Two-orbital bosons with pair exchange on the square lattice at filling 1

Each site of the infinite square lattice holds any number of bosons a and b, with n = n_a + n_b. A site has 4 neighbours.
H = −Σ_⟨ij⟩ K_ij + Σ u_i, with K_ij = a_i†a_j + b_i†b_j + h.c. and u = 12n(n − 1) − 2(a†² + b†²)(a² + b²).
Bound e, the lowest energy per site at mean density ⟨n⟩ = 1.

Bounds and percentage ranges are rounded outwards (lower ends down, upper ends up). Gaps and other percentages come from the printed numbers.

Anderson's bound writes H as a sum of overlapping cluster Hamiltonians h, each at least its lowest level. A chemical potential handles the density: replacing u by v = u − n shifts e by −1. Each h conserves N = Σ n, so small N can be diagonalized (levels at or near the minimum are rounded down, to certified floors). For the tail of large N, h is bounded by a sum of one-site floors, since ±K_ij ≤ n_i + n_j, and (a†² + b†²)(a² + b²) ≤ n² gives u ≥ −12n + 10n².
A bond has h = −K₁₂ + ¼(v₁ + v₂). On |b, b⟩, |a, b⟩, |a, a⟩, |b², 0⟩, |ab, 0⟩, |a², 0⟩ (symmetrized) it is [−1/2, 0, 0, −2, 0, 0; 0, −1/2, 0, 0, −2, 0; 0, 0, −1/2, 0, 0, −2; −2, 0, 0, 9/2, 0, −1; 0, −2, 0, 0, 11/2, 0; 0, 0, −2, −1, 0, 9/2]. For N = 0…2 the lowest levels are 0, −1.25, −1.3285. For whole n the floor is 2.5n² − 4.25n ≥ 3n − 4.75 on each end, so h ≥ 3N − 9.5, which is at least −0.5 from N = 3 on. So e ≥ 1 + 2 × (−1.3285) ≥ −1.657.

For the star of bonds around a site, let h be 0.7u − 4.91n at the centre, plus the mean of 0.3u − 0.68n − 2K over its 4 neighbours. For N = 0…10 the lowest levels are 0, −5.112, −5.717, −6.079, −6.31, −6.3174, −5.724, −4.853, −3.806, −2.419, −0.448. For whole n the floor is 7n² − 15.31n ≥ 2n − 10.31 on the centre and 0.75n² − 1.57n ≥ 2n − 4.14 on each of 4 tips, so h ≥ 2N − 26.87, which is at least −4.87 from N = 11 on. The stars add up to H with u replaced by u − 5.59n, so e ≥ 5.59 − 6.3174 ≥ −0.728.

Trial states bound e from above. The best Gutzwiller product of one-site states that was found has probabilities P(0), P(1), … ≈ 0.056, 0.889, 0.055, <0.001, … with a condensate amplitude of 0.53. From its unrounded amplitudes, on-site energy 1.0023 and hopping −1.1246 give e ≤ −0.122. Products of clusters of 2 sites, holding 1/4 of the bonds, give −0.183. Those of 3 sites, holding 1/3 of the bonds, give −0.205. A pair gas starts from n = 1 everywhere, each site in its lowest state, with energy 0. Exciting a bond to the normalized first-order correction to its two sites costs Δ = 240/13, with matrix element τ = 1.961. Let ψ be the square root of a distribution that excites disjoint bonds with weight y² each, y = 0.099. As ψ ≥ 0 and no off-diagonal element of H is positive, other hops can be dropped, and a bond that is excited with probability w adds at most w(Δ − 2τ/y). The monomer–dimer recursion gives w ≥ 0.009178. With 2 bonds per site that adds at most −0.388, so e ≤ −0.388.

In the table, a cluster's bonds first have equal weights within a class, each with its share of its ends. Then each u, n and bond gets its own weight. The chemical potential is optimized for every entry. Sectors up to the listed N are certified one by one, on symmetric states, which hold the lowest level by Perron–Frobenius. Gaps from the reweighted bounds to −0.388 are relative to T = 0.727, the size of the retained hopping energy in the pair gas.
clusters | sites | N ≤ | states in the largest sector | e ≥ (equal) | e ≥ (reweighted) | gap | seconds
bonds | 2 | 18 | 670 | −1.657 | −1.657 | 175% | 0.2
pairs of adjacent bonds | 3 | 6 | 246 | −1.153 | −1.088 | 96% | 0.1
4-rings | 4 | 8 | 939 | −0.959 | −0.959 | 79% | 0.1
stars | 5 | 11 | 10390 | −0.790 | −0.728 | 47% | 2

Once averaged over the lattice's symmetries, a state has the same ⟨n⟩, ⟨u⟩ and ⟨K⟩ throughout each class, and reweighting exploits that. The optimum of the equally weighted stars has these uncertified averages:
part | averages | its best share of the class's u or K
α: 1 site of degree 4 | ⟨n⟩ = 1.00, ⟨u⟩ = 1.19 | 0.70
β: 4 sites of degree 1 | ⟨n⟩ = 1.00, ⟨u⟩ = 0.64 | 0.30
4 bonds α–β | ⟨K⟩ = 0.85 | 1.00
After reweighting, ⟨u⟩ = 0.99 on sites and ⟨K⟩ = 0.86 on bonds. Leaving the weights of n or of u unoptimized gives −0.748 or −0.790. With all weights free, also making equivalent sites agree on every P(n) up to n = 4 gives −0.725. At the reweighted optimum (−0.728) the 5-site cluster has N = 5. Thus −0.725 ≤ e ≤ −0.388, and the Gutzwiller bound is too high by 36% to 83% of T.

With the hopping scaled by s, using reweighted stars:
s | e ≥ | Gutzwiller e ≤
1/4 | −0.032 | 0.000
1/2 | −0.145 | 0.000
3/4 | −0.369 | 0.000
5/4 | −1.222 | −0.510
3/2 | −1.829 | −1.049
2 | −3.269 | −2.380
As e is concave in s, the true hopping energy at s = 1 is at least (−3.269 + 0.388)/1 = −2.881 and at most (−0.388 + 0.145)/0.5 = −0.486.